Quantum bond vibrations in a C₁₃H₁₁⁻ skeleton with two six-membered rings

In a Su–Schrieffer–Heeger model without Coulomb terms, 14 π electrons in all, each of spin ½, move on 13 carbon atoms, bonded along 1–2–3–4–5–6–7–8–9–10–11–2, 5–10, 8–12–13. The one-electron matrix h has −t on each of the 14 bonds, and each t is the coordinate of its own untruncated oscillator, with the potential (t − 1)²/κ and the quantum ω. In units of an unstrained bond's hopping, κ = 0.6 and ω = 0.2. Enclose the ground energy E, counted from the free oscillators' zero-point energy.

Bounds are rounded outwards (lower ones down, upper ones up), and both terms of a bond's energy are rounded so as to lower it. The tables' gaps come from the printed numbers.

At t = 1, det(x + h) = x(x¹² − 14x¹⁰ + 72x⁸ − 172x⁶ + 198x⁴ − 101x² + 17). The occupied Hückel levels are −2.366, −1.894, −1.476, −1.231, −0.892, −0.567, 0, which before rounding give −16.855. A Lewis structure that doubles 2–11, 3–4, 5–10, 6–7, 8–9, 12–13, at t = 1.6, gives E ≤ −6·2.6 = −15.6.

At any geometry the electrons' energy is at least −tr|X| + μ, with X = h − μ, and tr|X| ≤ tr(A + XA⁻¹X)/2 for every matrix A > 0. That is quadratic in the t's, so H lies above a set of softened harmonic oscillators. For μ = 0 and a diagonal A, each atom adds −A/2. A bond gains −ct², with c the mean of 1/A on its two atoms, and its ground energy is −c/(1 − κc) + (ω/2)(√(1 − κc) − 1).
A = 2.1, as in McClelland's bound, gives E ≥ −13·1.05 − 14(0.6667 + 0.0155) = −23.2008. Better, take A = 1.5 on the two atoms with one bond, 2 on the seven atoms with two bonds and 2.4 on the four atoms with three bonds:
one bond of type 1–2: c = 7/12, 1 − κc = 13/20, energy −0.8975 − 0.0194
one bond of type 1–3: c = 13/24, 1 − κc = 27/40, energy −0.8025 − 0.0179
two bonds of type 2–2: c = 1/2, 1 − κc = 7/10, energy −0.7143 − 0.0164
nine bonds of type 2–3: c = 11/24, 1 − κc = 29/40, energy −0.6322 − 0.0149
one bond of type 3–3: c = 5/12, 1 − κc = 3/4, energy −0.5556 − 0.0134
So E ≥ −(2·1.5 + 7·2 + 4·2.4)/2 − 1·0.9169 − 1·0.8204 − 2·0.7307 − 9·0.6471 − 1·0.569 = −22.8916.

From above, relaxing the bonds to t = 1 + κp, with p the bond order, moves the levels to −3.18, −2.56, −2.00, −1.70, −1.31, −0.89, 0, at an elastic cost of 3.222. From the unrounded levels, that determinant gives E ≤ −20.054, and mixing in states with one phonon and one electron–hole pair gives E ≤ −20.132 (30 ms). The unrounded levels' HOMO–LUMO gap goes from 0.567 to 0.892. The tables give upper minus lower bound relative to the upper bound's gain over Hückel, here 3.277. The choice A = |X|, with μ at the Fermi level, makes the inequality exact at one geometry. At the relaxed one its diagonal is 1.18, 2.23, 1.77, 1.83, 2.10, 1.81, 1.80, 2.13, 1.71, 2.17, 1.64, 1.88, 1.46. The first two rows are worked above, and each later bound is a separate certificate with a full matrix A.
A | E ≥ | gap
a number | −23.2008 | 94%
by number of bonds | −22.8916 | 84%
|X| with every t ≈ 1.36 | −20.688 | 17%
|X| at the relaxed geometry | −20.437 | 9.3%
optimized (20 ms) | −20.418 | 8.7%

At the relaxed geometry the comparison potential touches the true one and is convex, so for classical nuclei that geometry is the global minimum (to 10⁻⁶ in energy). The optimized A leaves frequencies of 0.56, 0.66, 0.68, 0.69, 0.70, 0.73, 0.76, 0.77, 0.78, 0.80, 0.83, 0.84, 0.85, 0.86 times ω. Against the determinant it loses 0.364, 4.1% of that in the potential's minimum and 95.9% in zero-point energy, while the phonon admixture gains 0.078. Uncertified:
bonds | Hückel p | relaxed t | mean t in the lower bound
1–2 | 0.65 | 1.41 | 1.41
2–3 | 0.48 | 1.26 | 1.26
2–11, 9–10 | 0.55 | 1.32 | 1.32
3–4 | 0.77 | 1.48 | 1.47
4–5 | 0.52 | 1.29 | 1.30
5–6 | 0.57 | 1.34 | 1.34
5–10 | 0.49 | 1.30 | 1.29
6–7 | 0.72 | 1.44 | 1.43
7–8 | 0.55 | 1.33 | 1.32
8–9 | 0.66 | 1.42 | 1.40
8–12 | 0.41 | 1.21 | 1.22
10–11 | 0.59 | 1.36 | 1.35
12–13 | 0.91 | 1.56 | 1.55

one change | range of relaxed t | E ≥, relaxed A | E ≥, optimized A | E ≤ | gap
ω = 0.03 | as above | −20.112 | −20.112 | −20.067 | 1.4%
ω = 0.3 | as above | −20.628 | −20.589 | −20.165 | 13%
ω = 0.5 | as above | −21.010 | −20.917 | −20.225 | 21%
ω = 1 | as above | −21.966 | −21.678 | −20.345 | 38%
κ = 0.1 | 1.04 to 1.09 | −17.460 | −17.459 | −17.401 | 11%
κ = 0.2 | 1.08 to 1.18 | −18.060 | −18.057 | −17.947 | 10%
κ = 0.3 | 1.11 to 1.28 | −18.657 | −18.651 | −18.493 | 9.6%
κ = 1.2 | 1.36 to 2.14 | unstable | −23.922 | −23.418 | 7.7%
κ = 1.5 | 1.42 to 2.44 | unstable | −25.673 | −25.070 | 7.3%